Spin-3/2 Ising model on the hcp lattice, with J₁, J₁′, J₂, J₃, h and D

The infinite hcp lattice consists of the integer points (x, y, z) with x − y ≡ 0 mod 3 for even z and x − y ≡ 1 mod 3 for odd z, with metric R² = x² + xy + y² + 2z². Each site has a doubled spin S = ±1 or ±3, and H = Σ J SᵢSⱼ + Σ D Sᵢ² − Σ h Sᵢ, counting each pair once, with couplings labelled by symmetry class.

class | R² | example | pairs per site
1 | 3 | (0,0,0) to (1,1,0), Δz = 0 | 3
1′ | 3 | (0,0,0) to (1,0,1), Δz = ±1 | 3
2 | 6 | (0,0,0) to (0,2,1) | 3
3 | 8 | (0,0,0) to (0,0,2) | 1

Bound the ground-state energy per site, E₀, for (J₁, J₁′, J₂, J₃, h, D) = (20, 17, −11, 5, 210, 62), (6, 3, 1, 4, 7, 13), (10, 5, 4, 5, 71, 30) and (3, −2, 2, 3, 11, 12).

With spatial averages M = ⟨S⟩, Q = ⟨S²⟩ and C = ⟨SᵢSⱼ⟩, the energy per site is E = 3J₁C₁ + 3J₁′C₁′ + 3J₂C₂ + J₃C₃ − hM + DQ. An inequality that holds in every state of a small cluster can be averaged over all the cluster's symmetry images. That makes it a linear constraint on these moments in any configuration, periodic or not. Below, a, b, c, … are the values on a cluster's sites, in order, and brackets give the classes of their pairs. Each step adds a constraint that the last optimum violates, and minimizes E again. The steps were picked from a wider search, with the final certificate known.

For (20, 17, −11, 5, 210, 62), E = −210M + 62Q + 60C₁ + 51C₁′ − 33C₂ + 5C₃. Term by term, E ≥ −1909 at the moments (M, Q, C₁, C₁′, C₂, C₃) = (3, 1, −9, −9, 9, −9).
On the site a (0,0,0), ⟨(a−2)²⟩ = 4 − 4M + Q ≥ 1, as the sum is odd, so L₁ = 3 − 4M + Q ≥ 0. It was −8 at the last optimum; now linear programming gives E ≥ −1489 at (1, 1, −9, −9, 9, −9).
On (0,0,0), (1,1,0) [in class 1], (a+b−1)² ≥ 1 gives L₂ = −2M + Q + C₁ ≥ 0. It was −10; now E ≥ −1053 at (3, 9, −3, −9, 9, −9).
On (0,0,0), (1,0,1) [in class 1′], (a+b−1)² ≥ 1 gives L₃ = −2M + Q + C₁′ ≥ 0. It was −6; now E ≥ −783 at (0, 9, −9, −9, 9, −9).
On the triangle a (0,0,0), b (0,2,1), c (0,0,2) [ab, bc in class 2; ac in 3], (2b−a−c+1)² ≥ 1 gives L₄ = 3Q − 4C₂ + C₃ ≥ 0. It was −18; now E ≥ −693 at (0, 9, −9, −9, 9, 9).
On the regular tetrahedron a (2,−1,0), b (0,0,0), c (1,1,0), d (1,0,1) [ab, ac, bc in 1; ad, bd, cd in 1′], ⟨(a+b+c+d−3)²⟩ = 9 − 24M + 4Q + 6C₁ + 6C₁′ ≥ 1, so L₅ = 4 − 12M + 2Q + 3C₁ + 3C₁′ ≥ 0. It was −32; now E ≥ −301/2 at (−3, 3, −9, −19/3, 9/2, 9).
On (0,0,0), (0,0,2) [in class 3], (a−b+1)² ≥ 1 gives L₆ = Q − C₃ ≥ 0. It was −6; now E ≥ −149 at (0, 9, −9, 5/3, 9, 9).
On the square a (0,0,0), b (1,1,0), c (−1,1,1), d (0,2,1) [ab, cd in 1; ac, bd in 1′; ad, bc in 2], ⟨(c+d−a−b+1)²⟩ = 1 + 4Q + 4C₁ − 4C₁′ − 4C₂ ≥ 1, so L₇ = Q + C₁ − C₁′ − C₂ ≥ 0. It was −32/3; now E ≥ −133 at (−8/3, 9, −9, −9, 9, 9).
On the sites of L₅, ⟨(a+b+c+d−1)²⟩ = 1 − 8M + 4Q + 6C₁ + 6C₁′ ≥ 1, so L₈ = −4M + 2Q + 3C₁ + 3C₁′ ≥ 0. It was −76/3; now E ≥ −95 at (1/2, 9, −8/3, −8/3, 9, 9).
On the regular tetrahedron a (2,−1,0), b (0,0,0), c (1,1,0), d (1,0,1), add these lines, whose means follow the arrows:
  −3(a + b + c + d) → −12M
  ab + ac + bc → 3C₁
  ad + bd + cd → 3C₁′
Over 4⁴ states the least sum is −18, so L₉ = 6 − 4M + C₁ + C₁′ ≥ 0. It was −4/3; now E ≥ −89 at (1/2, 7, −2, −2, 7, 7).
The certificate is E + 89 = (57/8)L₄ + (31/2)L₅ + (17/8)L₆ + (9/2)L₇ + (3/2)L₈ + (9/2)L₉, in which no term is negative. From above, a search of periodic cells suggests S = −3 at (0,0,0), (0,2,1); S = −1 at (3,0,0), (1,0,1); otherwise S = +3, with periods (0,0,2), (2,2,0), (−2,4,0) (8-site cell). Per cell SᵢSⱼ sums to −48 over 24, −48 over 24, 168 over 24 and 56 over 8 pairs, which matches the optimum, so E₀ = −89.
Relative to the ordering energy (a uniformly random configuration’s energy minus this one’s), 310 + 89 = 399, the gap went 456%, 351%, 242%, 174%, 151%, 15%, 15%, 11%, 1.5%, 0, and dropping one constraint reopens it to 48% (L₄), 31% (L₅), 1.1% (L₆), 9.0% (L₇), 11% (L₈) or 1.5% (L₉). For general couplings the multipliers are (3J₁′ − 3J₁ − 6J₂)/8 on L₄, (12J₂ + 4J₃ + h + 4D − 6J₁ − 6J₁′)/8 on L₅, (3J₁′ − 3J₁ − 6J₂ − 8J₃)/8 on L₆, (3J₁ − 3J₁′)/2 on L₇, (6J₁ + 6J₁′ − h)/8 on L₈ and (3J₁ + 3J₁′ − 9J₂ − 3J₃ − 3D)/2 on L₉. Varying h alone, the proof holds for 86 ≤ h ≤ 222. Below 86 the structure is beaten by S = −3 where x + y ≡ 0 mod 2; otherwise S = +3 (4-site cell), with moments (0, 9, −3, −3, 9, 9). Above 222 it is beaten by S = −3 at (0,0,0), (0,2,1); S = +1 at (0,3,0), (2,1,1); otherwise S = +3, with periods (0,0,2), (2,2,0), (−2,4,0) (8-site cell), with moments (1, 7, −1, −1, 7, 7).

For (6, 3, 1, 4, 7, 13), E = −7M + 13Q + 18C₁ + 9C₁′ + 3C₂ + 4C₃. With L₁ to L₉, E ≥ −138 at (−3, 3, −9, 3, −9, −9).
On the sites of L₆, (a+b+1)² ≥ 1 gives L₁₀ = 2M + Q + C₃ ≥ 0. It was −12; now E ≥ −90 at (−3, 3, −9, 3, −9, 3).
On (0,0,0), (0,2,1) [in class 2], (a+b+1)² ≥ 1 gives L₁₁ = 2M + Q + C₂ ≥ 0. It was −12; now E ≥ −81 at (0, 9, −9, 3, −9, −9).
On (0,0,0), (1,1,0), (−1,2,0) [all pairs in class 1], (a+b+c)² ≥ 1 gives L₁₂ = −1 + 3Q + 6C₁ ≥ 0. It was −28; now E ≥ −39 at (0, 9, −13/3, −5/3, −9, −9).
On a (0,0,0), b (1,0,1), c (−1,1,1), d (0,2,1), e (0,0,2) [bc, bd, cd in 1; ab, ac, be, ce in 1′; ad, de in 2; ae in 3], ⟨(a+b+c+d+e)²⟩ = 5Q + 6C₁ + 8C₁′ + 4C₂ + 2C₃ ≥ 1, so L₁₃ = −1 + 5Q + 6C₁ + 8C₁′ + 4C₂ + 2C₃ ≥ 0. It was −148/3; now E ≥ −5 at (1, 7, −10/3, 4/3, −5/3, −9).
On the sites of L₆, (a+b−1)² ≥ 1 gives L₁₄ = −2M + Q + C₃ ≥ 0. It was −4; now E ≥ −2 at (0, 9, −13/3, −5/3, 10/3, −9).
On the triangular bipyramid a (1,0,−1), b (2,−1,0), c (0,0,0), d (1,1,0), e (1,0,1) [bc, bd, cd in 1; ab, ac, ad, be, ce, de in 1′; ae in 3], ⟨(a+b+c+d+e)²⟩ = 5Q + 6C₁ + 12C₁′ + 2C₃ ≥ 1, so L₁₅ = −1 + 5Q + 6C₁ + 12C₁′ + 2C₃ ≥ 0. It was −20; now E ≥ 15/13 at (8/13, 7, −10/3, −8/39, −8/39, −75/13).
On the regular octahedron a (0,0,0), b (1,1,0), c (−1,2,0), d (1,0,1), e (−1,1,1), f (0,2,1) [ab, ac, bc, de, df, ef in 1; ad, ae, bd, bf, ce, cf in 1′; af, be, cd in 2], ⟨(a+b+c+d+e+f−1)²⟩ = 1 − 12M + 6Q + 12C₁ + 12C₁′ + 6C₂ ≥ 1, so L₁₆ = −2M + Q + 2C₁ + 2C₁′ + C₂ ≥ 0. It was −59/39; now E ≥ 8/3 at (1/9, 1, −1/3, −1/27, −1/27, −7/9).
The certificate is E − 8/3 = (23/12)L₁₂ + (1/2)L₁₃ + (5/2)L₁₄ + (1/4)L₁₅ + L₁₆. Take S = −1 where 3x + 3y − z ≡ 0, 1, 4, 5 mod 9; otherwise S = +1 (18-site cell). Per cell SᵢSⱼ sums to −18 over 54, −2 over 54, −2 over 54 and −14 over 18 pairs, which matches the optimum, so E₀ = 8/3.
Relative to the ordering energy, 65 − 8/3 = 187/3, the gap went 226%, 149%, 134%, 67%, 12%, 7.5%, 2.4%, 0, and dropping one constraint reopens it to 48% (L₁₂), 1.1% (L₁₃), 10% (L₁₄), 7.5% (L₁₅) or 2.4% (L₁₆). The simpler choice of S = −1 where 2x + 2y + z ≡ 0, 1 mod 4; otherwise S = +1 (4-site cell) has moments (0, 1, −1/3, 0, 0, −1), so the certificate's nonzero term is L₁₆ = 1/3, and it lies 1/3 above the lower bound.

For (10, 5, 4, 5, 71, 30), E = −71M + 30Q + 30C₁ + 15C₁′ + 12C₂ + 5C₃. With L₁ to L₁₆, E ≥ −432/7 at (16/7, 43/7, −11/7, 37/7, −9, −11/7).
On a (0,0,0), b (1,1,0), c (−1,2,0), d (1,0,1), e (0,2,1) [ab, ac, bc, de in 1; ad, bd, be, ce in 1′; ae, cd in 2], ⟨(a+b+c+d+e−2)²⟩ = 4 − 20M + 5Q + 8C₁ + 8C₁′ + 4C₂ ≥ 1, so L₁₇ = 3 − 20M + 5Q + 8C₁ + 8C₁′ + 4C₂ ≥ 0. It was −128/7; now E ≥ −97/3 at (14/9, 53/9, −25/9, 64/9, −9, −25/9).
On the sites of L₁₅, ⟨(b+c+d−a−e)²⟩ = 5Q + 6C₁ − 12C₁′ + 2C₃ ≥ 1, so L₁₈ = −1 + 5Q + 6C₁ − 12C₁′ + 2C₃ ≥ 0. It was −712/9; now E ≥ −3 at (1, 1, 1, 1, −1, 1).
On the sites of L₁₆, ⟨(a+b+c+d+e+f−3)²⟩ = 9 − 36M + 6Q + 12C₁ + 12C₁′ + 6C₂ ≥ 1, so L₁₉ = 4 − 18M + 3Q + 6C₁ + 6C₁′ + 3C₂ ≥ 0. It was −2; now E ≥ −7/3 at (1/3, 1, −1/3, 1/9, 1/9, −1/3).
The certificate is E + 7/3 = (1/4)L₁₂ + (7/2)L₁₄ + 2L₁₆ + (3/4)L₁₈ + (10/3)L₁₉ + 10(−1 + Q). Take S = −1 where y + z ≡ 0 mod 3; otherwise S = +1 (6-site cell). Per cell SᵢSⱼ sums to −6 over 18, 2 over 18, 2 over 18 and −2 over 6 pairs, which matches the optimum, so E₀ = −7/3.
Relative to the ordering energy, 150 + 7/3 = 457/3, the gap went 39%, 20%, 0.44%, 0, and dropping one constraint reopens it to 3.4% (L₁₄), 7.7% (L₁₈) or 0.44% (L₁₉). Dropping just L₁₂ or L₁₆ costs nothing. For general couplings the multipliers are (2J₁ + J₁′ − 6J₂)/4 on L₁₂, (J₁′ − 2J₂ + 2J₃)/2 on L₁₄, (J₁′ + 16J₂ + 2J₃ − h)/4 on L₁₆, (2J₂ − J₁′)/4 on L₁₈, (h − J₁′ − 4J₂ − 2J₃)/12 on L₁₉ and (2D − 3J₁ − 2J₃)/2 on (−1 + Q). Varying h alone, the proof holds for 31 ≤ h ≤ 79.

For (3, −2, 2, 3, 11, 12), E = −11M + 12Q + 9C₁ − 6C₁′ + 6C₂ + 3C₃. With L₁ to L₁₉, E ≥ −8 at (2, 5, 11/3, 11/3, −9, −1).
On the sites of L₄, (a+b+c)² ≥ 1 gives L₂₀ = −1 + 3Q + 4C₂ + 2C₃ ≥ 0. It was −24; now E ≥ 5/3 at (1/3, 1, −1/9, 4/9, −1, 1).
On the sites of L₁₁, (a+b−1)² ≥ 1 gives L₂₁ = −2M + Q + C₂ ≥ 0. It was −2/3; now E ≥ 23/9 at (1/3, 1, −5/27, 5/27, −1/3, −1/3).
On the rhombus a (2,−1,0), b (0,0,0), c (3,0,0), d (1,1,0) [ab, ac, ad, bd, cd in 1; bc in a further class 4′, with R² = 9], ⟨(a+b+c+d−1)²⟩ = 1 − 8M + 4Q + 10C₁ + 2C₄′ ≥ 1, so −4M + 2Q + 5C₁ + C₄′ ≥ 0. On a (1,0,−1), b (0,0,0), c (3,0,0), d (1,0,1) [ab, bd in 1′; ac, cd in 2; ad in 3; bc in 4′], ⟨(a−b+c+d−1)²⟩ = 1 − 4M + 4Q − 4C₁′ + 4C₂ + 2C₃ − 2C₄′ ≥ 1, so −2M + 2Q − 2C₁′ + 2C₂ + C₃ − C₄′ ≥ 0. Adding these two cancels C₄′ and leaves L₂₂ = −6M + 4Q + 5C₁ − 2C₁′ + 2C₂ + C₃ ≥ 0. It was −8/27; now E ≥ 3 at (1/3, 1, −1/9, 2/9, −1/3, −1/3).
The certificate is E − 3 = (1/4)L₁₈ + (1/2)L₂₀ + L₂₁ + (3/2)L₂₂ + (9/4)(−1 + Q). Take S = −1 at (2,1,−1), (0,0,0), (1,0,1), (1,3,1), (0,3,2), (0,2,3), (3,0,4), (1,1,4); otherwise S = +1, with periods (2,2,0), (−2,4,0), (0,0,6) (24-site cell). Per cell SᵢSⱼ sums to −8 over 72, 16 over 72, −24 over 72 and −8 over 24 pairs, which matches the optimum, so E₀ = 3.
Relative to the ordering energy, 60 − 3 = 57, the gap went 19%, 2.3%, 0.78%, 0, and dropping one constraint reopens it to 23% (L₁₈), 2.0% (L₂₀), 1.9% (L₂₁) or 0.78% (L₂₂). The simpler choice of S = −1 where x + y + z ≡ 0 mod 2; otherwise S = +1 (4-site cell) has moments (0, 1, −1/3, 1/3, −1, 1), so the certificate's nonzero term is L₂₂ = 2/3, and it lies (3/2)·(2/3) = 1 above the lower bound.

The searches whose results were kept took 0.6 s.